Density-matrix bounds for H₂NSeH as its N–H bonds stretch, (6e, 6o)

The model geometry is Cs, with these bond lengths in Å: N–Se 1.85; N–H1, N–H2 1.01; Se–H3 1.48. Angles: H1–N–Se 111°, H3–Se–N 96°. Dihedral: H1–N–Se–H3 118°. From there N–H1 and N–H2 are set to r = 0.9, 1.01, 1.2, 1.5, 1.7, 2 and 2.5 Å, the pieces moving rigidly. At each point H is the Coulomb Hamiltonian of 6 electrons in the 6 natural orbitals of a ¹A′ CASSCF/cc-pVDZ solution, with 19 inner orbitals (14 a′, 5 a″) kept full. This finite model is defined by its integrals in double precision, and its lower bounds say nothing about the continuum.

Orbitals at 1.01 Å (Cs labels; main atomic weights):
1 (a′): σ(N–H); N 2p 56%, H1/H2 1s 32%
2 (a″): σ(N–H); N 2p 60%, H1/H2 1s 39%
3 (a′): σ(N–Se); N 2p 53%, Se 4p 40%
4 (a′): σ*(N–Se); Se 4p 46%, N 2p 26%, non-valence 12%
5 (a′): σ*(N–H); H1/H2 1s 49%, N 2p 21%, non-valence 14%
6 (a″): σ*(N–H); H1/H2 1s 56%, N 2p 33%, non-valence 10%

E(r) is H's lowest singlet eigenvalue, in millihartree (mEh) from −2455.983 hartree. The correlation energy will mean its depth below the restricted Hartree–Fock solution of H that is reached from Φ, the closed-shell determinant of these orbitals with most weight in that state. How do the lower bounds hold up along this path, and do MP2 or coupled cluster fall below them?

Energy bounds are rounded outwards (lower ones down, upper ones up), and MP2, CCSD and CCSD(T) energies towards E. The bounds' gaps, and the percentages that follow, come from the printed numbers.

⟨H⟩ is linear in the one- and two-electron density matrices (the moments), so its minimum under conditions that every state obeys is a lower bound, here certified in interval arithmetic. The minimizing moments are called the optimum. With annihilators a, occupations n = a†a and their total N, ⟨B†B⟩ ≥ 0 for any linear combination B of monomials aa (D), a†a† (Q) or a†a (G). For aaa (T1) or a†aa (T2), the three-electron terms cancel in ⟨B†B + BB†⟩ ≥ 0. The moments are spin-invariant, and obey the sum rules ⟨X(N − 6)⟩ = ⟨XS_z⟩ = 0 for X = 1 or a†a.

Full CI gives the trial state Ψ (¹A′), which is numerically exact, so the gaps below are the lower bounds' own slack.
r | natural occupations | weight of Φ | correlation energy | E ≤
0.9 Å | 1.98 1.98 1.97 0.03 0.02 0.02 | 0.97 | 70.0 | −45.470
1.01 Å | 1.98 1.98 1.97 0.03 0.02 0.02 | 0.96 | 77.2 | −77.005
1.2 Å | 1.97 1.96 1.96 0.04 0.04 0.03 | 0.95 | 93.0 | −44.080
1.5 Å | 1.96 1.91 1.90 0.10 0.08 0.04 | 0.89 | 127 | 61.704
1.7 Å | 1.95 1.82 1.82 0.20 0.16 0.04 | 0.81 | 161 | 120.038
2 Å | 1.95 1.63 1.57 0.45 0.35 0.05 | 0.62 | 230 | 170.072
2.5 Å | 1.95 1.31 1.20 0.80 0.69 0.05 | 0.35 | 324 | 193.197

Lower bounds, with each gap as a share of the correlation energy:
r | DQ | DQG | DQG+T1 | DQG+T1+T2
0.9 Å | −334 (412%) | −48.29 (4.0%) | −46.385 (1.3%) | −45.613 (0.20%)
1.01 Å | −386 (400%) | −80.90 (5.0%) | −78.129 (1.5%) | −77.206 (0.26%)
1.2 Å | −411 (395%) | −49.60 (5.9%) | −45.765 (1.8%) | −44.417 (0.36%)
1.5 Å | −397 (361%) | 53.87 (6.2%) | 58.77 (2.3%) | 61.106 (0.47%)
1.7 Å | −381 (311%) | 110.48 (5.9%) | 116.53 (2.2%) | 119.302 (0.46%)
2 Å | −385 (241%) | 159.01 (4.8%) | 167.03 (1.3%) | 169.362 (0.31%)
2.5 Å | −449 (198%) | 185.37 (2.4%) | 192.180 (0.31%) | 192.907 (0.090%)
mean seconds | 0.05 | 0.1 | 0.2 | 0.7

Next is the DQG optimum, uncertified. An eigenvalue is the least value of a condition's mean square over B with coefficients of norm 1 (– if above −10⁻⁵).
r | DQG gap | largest difference from Ψ's occupations | T1 eigenvalue | T2 eigenvalue | gap closed by T1
0.9 Å | 2.82 | 0.0022 | −0.0028 | −0.0040 | 68%
1.01 Å | 3.895 | 0.0024 | −0.0035 | −0.0049 | 71%
1.2 Å | 5.52 | 0.0051 | −0.0052 | −0.0070 | 69%
1.5 Å | 7.834 | 0.0099 | −0.0096 | −0.014 | 63%
1.7 Å | 9.558 | 0.016 | −0.018 | −0.029 | 63%
2 Å | 11.062 | 0.010 | −0.033 | −0.053 | 73%
2.5 Å | 7.827 | 0.054 | −0.063 | −0.10 | 87%

At 1.01 Å, Ψ has the leading weights |222000⟩ 0.963, |220200⟩ 0.011, |112011⟩ 0.0065 (digits are occupations of that point's natural orbitals, in order). The DQG optimum violates T2, for example on orbitals 1, 2 [σ(N–H)] and 6 [σ*(N–H)]. Take B₁ = a†₂↓a₆↑a₁↑ and B₂ = a†₁↓a₆↑a₂↑ (braces are anticommutators).
rounded mean of | Ψ | DQG
{B₁†, B₁} = n₁↑(1−n₂↓)n₆↑ + (1−n₁↑)n₂↓(1−n₆↑) = n₂↓ − n₁↑n₂↓ + n₁↑n₆↑ − n₂↓n₆↑ | 0.0107 | 0.0115
{B₂†, B₂} = (1−n₁↓)n₂↑n₆↑ + n₁↓(1−n₂↑)(1−n₆↑) | 0.0014 | −0.0003
{B₁†, B₂} = −[n₆↑ + (1−n₆↑)]a†₁↑a†₁↓a₂↓a₂↑ = −a†₁↑a†₁↓a₂↓a₂↑ | −0.0032 | −0.0036
The last column's −0.0003 for B₂ is already impossible, and the cross term makes it worse. For B = B₁ + 2B₂, ⟨B†B + BB†⟩ = 0.0115 − 4×0.0003 − 4×0.0036 = −0.0041, against 0.0035 in Ψ. Alone, this 2×2 block gives E ≥ −80.79, closing 2.8% of the gap.

That optimum also violates T1, for example on orbitals 2 [σ(N–H)] and 5, 6 [σ*(N–H)]. Take B₁ = a₅↓a₅↑a₂↑ and B₂ = a₆↓a₆↑a₂↑.
rounded mean of | Ψ | DQG
{B₁†, B₁} = n₂↑n₅↑n₅↓ + (1−n₂↑)(1−n₅↑)(1−n₅↓) = 1 − n₂↑ − n₅↑ − n₅↓ + n₂↑n₅↑ + n₂↑n₅↓ + n₅↑n₅↓ | 0.0106 | 0.0109
{B₂†, B₂} = n₂↑n₆↑n₆↓ + (1−n₂↑)(1−n₆↑)(1−n₆↓) | 0.0013 | −0.0001
{B₁†, B₂} = [n₂↑ + (1−n₂↑)]a†₅↑a†₅↓a₆↓a₆↑ = a†₅↑a†₅↓a₆↓a₆↑ | 0.0030 | 0.0036
The last column's −0.0001 for B₂ is already impossible, and the cross term makes it worse. For B = B₁ − 2B₂, ⟨B†B + BB†⟩ = 0.0109 − 4×0.0001 − 4×0.0036 = −0.0039, against 0.0038 in Ψ. Alone, this 2×2 block gives E ≥ −80.82, closing 2.1% of the gap.

At 2 Å, where the DQG gap is largest in mEh, Ψ has the leading weights |222000⟩ 0.618, |211110⟩ 0.141, |220200⟩ 0.097. The DQG optimum violates T2, for example on orbitals 2, 3 [σ(N–H)] and 5 [σ*(N–H)]. Take B₁ = a†₂↓a₅↑a₃↑ and B₂ = a†₃↓a₅↑a₂↑.
rounded mean of | Ψ | DQG
{B₁†, B₁} = (1−n₂↓)n₃↑n₅↑ + n₂↓(1−n₃↑)(1−n₅↑) = n₂↓ − n₂↓n₃↑ − n₂↓n₅↑ + n₃↑n₅↑ | 0.163 | 0.165
{B₂†, B₂} = n₂↑(1−n₃↓)n₅↑ + (1−n₂↑)n₃↓(1−n₅↑) | 0.023 | −0.002
{B₁†, B₂} = −[n₅↑ + (1−n₅↑)]a†₃↑a†₃↓a₂↓a₂↑ = −a†₃↑a†₃↓a₂↓a₂↑ | −0.058 | −0.069
The last column's −0.002 for B₂ is already impossible, and the cross term makes it worse. For B = B₁ + 2B₂, ⟨B†B + BB†⟩ = 0.165 − 4×0.002 − 4×0.069 = −0.119, against 0.023 in Ψ. Alone, this 2×2 block gives E ≥ 160.08, closing 9.7% of the gap.

That optimum also violates T1, for example on orbitals 2, 3 [σ(N–H)] and 4 [σ*(N–H)]. Take B₁ = a₄↑a₂↓a₂↑ and B₂ = a₄↑a₃↓a₃↑.
rounded mean of | Ψ | DQG
{B₁†, B₁} = n₂↑n₂↓n₄↑ + (1−n₂↑)(1−n₂↓)(1−n₄↑) = 1 − n₂↑ − n₂↓ − n₄↑ + n₂↑n₂↓ + n₂↑n₄↑ + n₂↓n₄↑ | 0.162 | 0.164
{B₂†, B₂} = n₃↑n₃↓n₄↑ + (1−n₃↑)(1−n₃↓)(1−n₄↑) | 0.022 | 0.000
{B₁†, B₂} = [n₄↑ + (1−n₄↑)]a†₂↑a†₂↓a₃↓a₃↑ = a†₂↑a†₂↓a₃↓a₃↑ | 0.058 | 0.069
In the last column B₂ has a mean square of about zero, which by Cauchy–Schwarz leaves no room for such a cross term. For B = B₁ − 2B₂, ⟨B†B + BB†⟩ = 0.164 + 4×0.000 − 4×0.069 = −0.112, against 0.018 in Ψ. Alone, this 2×2 block gives E ≥ 159.95, closing 8.5% of the gap.

At 2.5 Å, Ψ has the leading weights |222000⟩ 0.347, |211110⟩ 0.218, |220200⟩ 0.177. The DQG optimum violates T1, for example on orbitals 2, 3 [σ(N–H)] and 5 [σ*(N–H)]. Take B₁ = a₅↑a₃↓a₃↑ and B₂ = a₅↑a₂↓a₂↑.
rounded mean of | Ψ | DQG
{B₁†, B₁} = n₃↑n₃↓n₅↑ + (1−n₃↑)(1−n₃↓)(1−n₅↑) = 1 − n₃↑ − n₃↓ − n₅↑ + n₃↑n₃↓ + n₃↑n₅↑ + n₃↓n₅↑ | 0.312 | 0.224
{B₂†, B₂} = n₂↑n₂↓n₅↑ + (1−n₂↑)(1−n₂↓)(1−n₅↑) | 0.004 | 0.000
{B₁†, B₂} = [n₅↑ + (1−n₅↑)]a†₃↑a†₃↓a₂↓a₂↑ = a†₃↑a†₃↓a₂↓a₂↑ | 0.033 | 0.103
In the last column B₂ has a mean square of about zero, which by Cauchy–Schwarz leaves no room for such a cross term. For B = B₁ − 2B₂, ⟨B†B + BB†⟩ = 0.224 + 4×0.000 − 4×0.103 = −0.188, against 0.196 in Ψ. Alone, this 2×2 block, the better of two tried, gives E ≥ 186.07, closing 8.9% of the gap.

MP2, CCSD (iterated from the CISD amplitudes) and CCSD(T) are floating-point values for the same H, on the restricted Hartree–Fock solution that Φ relaxes to. A value below a lower bound is marked with the first rung that shows it. Unmarked values lie above E.
r | HOMO–LUMO gap (hartree) | MP2 | CCSD | CCSD(T)
0.9 Å | 1.05 | −36.2 | −45.15 | −45.280
1.01 Å | 1.01 | −65.2 | −76.59 | −76.77
1.2 Å | 0.95 | −27.8 | −43.41 | −43.69
1.5 Å | 0.68 | 89.9 | 63.12 | 62.57
1.7 Å | 0.52 | 163.6 | 122.1 | 121.03
2 Å | 0.35 | 251.7 | 171.85 | 164.6 < DQG+T1
2.5 Å | 0.16 | 345.0 | 179.5 < DQG | 174.1 < DQG
CCSD(T) is below this H's exact energy at 2 Å and 2.5 Å, at 2.5 Å by at least 192.907 − 174.1 = 18.807 mEh (5.8% of the correlation energy). CCSD is below this H's exact energy at 2.5 Å, by at least 192.907 − 179.5 = 13.407 mEh (4.1% of the correlation energy).

One point's lower bound and another's upper bound enclose E(2.5 Å) − E(1.01 Å), which the trial energies put at 270.202.
conditions | at least | at most | width over that
DQG | 185.37 − (−77.005) = 262.375 | 193.197 − (−80.90) = 274.097 | 4.3%
DQG+T1 | 192.180 − (−77.005) = 269.185 | 193.197 − (−78.129) = 271.326 | 0.79%
DQG+T1+T2 | 192.907 − (−77.005) = 269.912 | 193.197 − (−77.206) = 270.403 | 0.18%
DQG proves that 1.01 Å is the lowest of these points in this orbital space, whereas DQ cannot rule out 0.9 Å, 1.2 Å, 1.5 Å, 1.7 Å, 2 Å or 2.5 Å.